Effective mass along ∇x from the ground state's density, in a rectangular lattice with plane group p2mg

In the infinite continuum, H = −∇² + (∇²√ρ)/√ρ has ground state √ρ, where

ρ = 1 − 0.4 C₁ + 0.4 C₂
C₁ = sin x sin y
C₂ = cos 2x cos y

The coordinates are the phases of the reciprocal basis vectors, in which ∇² = ∂x² + 1.5∂y². For small k along ∇x the lowest band is φ|k|². Bound φ = m/m*, which is also a mean-field condensate's superfluid fraction at this density.

Bounds are rounded outwards (lower ones down, upper ones up). Percentages come from the printed numbers.

For periodic u, the state √ρ exp(iκ(x + u)) has energy κ²J, where J = ⟨ρ|∇(x + u)|²⟩ is a mean over the cell. The best u is exact to order κ², so φ = min J. Subdividing the cell proves 0.43 ≤ ρ ≤ 1.57, so φ ≥ 0.43. By Cauchy–Schwarz, any conserved current also gives a lower bound. A uniform one gives φ ≥ 1/⟨1/ρ⟩ ≥ 0.91, and straight streamlines (Leggett) the mean of each line's harmonic mean, φ ≥ 0.91. At fixed x, ρ averages to 1, so no u(x) improves on φ ≤ 1.

Any u has a residual r = ∇·ρ∇(x + u), and correcting it would lower J by exactly ⟨r (−∇·ρ∇)⁻¹ r⟩. Replacing ρ there by its extremes puts the minimum between J − R/0.43 and J − R/1.57, where R = ⟨r (−∇²)⁻¹ r⟩. These eight waves are needed, with −∇²f = tf:

wave | t | mean square
f₁ = cos x sin y | 2.5 | 1/4
f₂ = sin 2x cos y | 5.5 | 1/4
f₃ = sin 2x | 4 | 1/2
f₄ = cos x sin 2y | 7 | 1/4
f₅ = sin 2x cos 2y | 10 | 1/4
f₆ = cos 3x sin 2y | 15 | 1/4
f₇ = sin 4x | 16 | 1/2
f₈ = sin 4x cos 2y | 22 | 1/4

∇x·∇C₁ = f₁ and ∇x·∇C₂ = −2 f₂. So u = 0 has r = −0.4 f₁ − 0.8 f₂ and R = 0.4²×(1/4)/2.5 + 0.8²×(1/4)/5.5 ≈ 0.04509, giving 0.895 ≤ φ ≤ 0.972, which gains nothing from below. Next vary u in f₁ and f₂.

−∇·(C₁∇f₁) = (1/2) f₃ − (5/4) f₅
−∇·(C₂∇f₁) = (1/2) f₄ + (3/2) f₆
−∇·(C₁∇f₂) = (5/4) f₄ − (9/4) f₆
−∇·(C₂∇f₂) = 2 f₇ + (11/4) f₈

With coefficients c₁ and c₂, J = 1 + 0.2 c₁ + 0.4 c₂ + 0.625 c₁² + 1.375 c₂². Near its minimum, u = −0.16 f₁ − 0.15 f₂ has J ≈ 0.95494 and
r = 0.025 f₂ − 0.032 f₃ − 0.043 f₄ + 0.08 f₅ + 0.231 f₆ + 0.12 f₇ + 0.165 f₈.
Then R ≈ 0.00203 (its largest parts being 44% from f₆, 22% from f₇ and 15% from f₈), so 0.9502 ≤ φ ≤ 0.9537. The best u has the symmetry of ∇x·∇ρ, and all such waves up to a cutoff give:

symmetrized waves in u | J ≤ | φ ≥ | φ ≤ | width/(1 − φ) | time
3 with t ≤ 5.5 | 0.9548 | 0.9505 | 0.9537 | 6.8% | 0.9 ms
7 with t ≤ 14.5 | 0.9546 | 0.9508 | 0.9536 | 5.9% | 0.8 ms
16 with t ≤ 28 | 0.95285 | 0.95268 | 0.95281 | 0.28% | 0.9 ms
37 with t ≤ 62.5 | 0.9527669 | 0.9527628 | 0.9527658 | 0.0064% | 1 ms
82 with t ≤ 135 | 0.95276494 | 0.95276491 | 0.95276493 | 4.2×10⁻⁵% | 2 ms

So 1.04957683 ≤ m*/m ≤ 1.04957686. Second order in ρ − 1 gives 1 − 0.04509, which is provably too high, by about 4.5% of 1 − φ. Along ∇y, φ lies in [0.9628, 0.9629], so that direction is lighter.

Changing the modulation gives:

ρ | second order | certified φ
1 − 0.2 C₁ + 0.2 C₂ | 0.9887 | [0.9886, 0.9887]
1 + 0.4 C₂ | 0.9709 | [0.9701, 0.9702]
1 − 0.4 C₁ | 0.9840 | [0.9836, 0.9837]